A sum of squares for two coupled anharmonic coordinates

(a) A particle in two dimensions has H = −∇² + V with V = 4x⁴ + 2x²y² + y⁴/4 + x²/4 (ħ²/2m = 1). E₀ is its lowest energy. Enclose E₀ between a sum of squares and a Gaussian.
(b) As in (a), with V = 4x⁴ + 2x²y² + y⁴/4 + x²/2.
(c) As in (a), with V = 4x⁴ + 2x²y² + y⁴/4 + 2x².

Bounds are rounded outwards (lower ones down, upper ones up). Gaps and percentages come from the rounded numbers as printed.

(a) For any real vector field W, H = ΣAᵢ†Aᵢ + U with Aᵢ = ∂ᵢ + Wᵢ and U = V + div W − |W|². So E₀ ≥ min U.

W = (2x/3, 2y/3) has div W = 4/3 and |W|² = 4x²/9 + 4y²/9, so
  U = 4x⁴ + 2x²y² + y⁴/4 − 7x²/36 − 4y²/9 + 4/3
    = 4(x² − y²/8 − 7/288)² + (3/16)(y² − 5/4)² + 3x²y² + 5381/5184
and E₀ ≥ 5381/5184 > 1.03.

W = (11x/6, 5y/6) has div W = 8/3 and |W|² = 121x²/36 + 25y²/36, so
  U = 4x⁴ + 2x²y² + y⁴/4 − 28x²/9 − 25y²/36 + 8/3
    = 4(x² + 3y²/16 − 7/18)² + (7/64)(y² − 32/63)² + x²y²/2 + 1153/567
and E₀ ≥ 1153/567 > 2.03.

Upper bound. Let ψ² be Gaussian with variances (α, β) and mean 0, so that its kinetic energy is 1/(4α) + 1/(4β). Here ⟨V⟩ = 12α² + 2αβ + 3β²/4 + α/4. With α = 1/5 and β = 2/5, E₀ ≤ (5/4 + 5/8) + (12/25 + 4/25 + 3/25 + 1/20) = 537/200 < 2.69.

So 2.03 ≤ E₀ ≤ 2.69, a gap of 25% of the zero-point energy. Numerically (uncertified) E₀ ≈ 2.627. On the same scale the lower bounds 1.03 and 2.03 miss it by 61% and 23%, and the upper by 2.4%.

(b) W = (2x/3, 2y/3) has div W = 4/3 and |W|² = 4x²/9 + 4y²/9, so
  U = 4x⁴ + 2x²y² + y⁴/4 + x²/18 − 4y²/9 + 4/3
    = 4(x² + 1/144)² + (1/4)(y² − 8/9)² + 2x²y² + 5887/5184
and E₀ ≥ 5887/5184 > 1.13.

W = (9x/5, 4y/5) has div W = 13/5 and |W|² = 81x²/25 + 16y²/25, so
  U = 4x⁴ + 2x²y² + y⁴/4 − 137x²/50 − 16y²/25 + 13/5
    = 4(x² + 7y²/32 − 137/400)² + (15/256)(y² − 26/75)² + x²y²/4 + 3982/1875
and E₀ ≥ 3982/1875 > 2.12.

Upper bound. Here ⟨V⟩ = 12α² + 2αβ + 3β²/4 + α/2. With α = 1/5 and β = 1/2, E₀ ≤ (5/4 + 1/2) + (12/25 + 1/5 + 3/16 + 1/10) = 1087/400 < 2.72.

So 2.12 ≤ E₀ ≤ 2.72, a gap of 22% of the zero-point energy. Numerically (uncertified) E₀ ≈ 2.679. On the same scale the lower bounds 1.13 and 2.12 miss it by 58% and 21%, and the upper by 1.5%.

(c) W = (2x/3, 2y/3) has div W = 4/3 and |W|² = 4x²/9 + 4y²/9, so
  U = 4x⁴ + 2x²y² + y⁴/4 + 14x²/9 − 4y²/9 + 4/3
    = 4(x² − y²/8 + 5/72)² + (3/16)(y² − 1)² + 3x²y² + x² + 365/324
and E₀ ≥ 365/324 > 1.12.

W = (13x/6, 5y/6) has div W = 3 and |W|² = 169x²/36 + 25y²/36, so
  U = 4x⁴ + 2x²y² + y⁴/4 − 97x²/36 − 25y²/36 + 3
    = 4(x² + 7y²/32 − 97/288)² + (15/256)(y² − 121/135)² + x²y²/4 + 6073/2430
and E₀ ≥ 6073/2430 > 2.49.

Upper bound. Here ⟨V⟩ = 12α² + 2αβ + 3β²/4 + 2α. With α = 1/5 and β = 2/5, E₀ ≤ (5/4 + 5/8) + (12/25 + 4/25 + 3/25 + 2/5) = 607/200 < 3.04.

So 2.49 ≤ E₀ ≤ 3.04, a gap of 18% of the zero-point energy. Numerically (uncertified) E₀ ≈ 2.974. On the same scale the lower bounds 1.12 and 2.49 miss it by 62% and 16%, and the upper by 2.2%.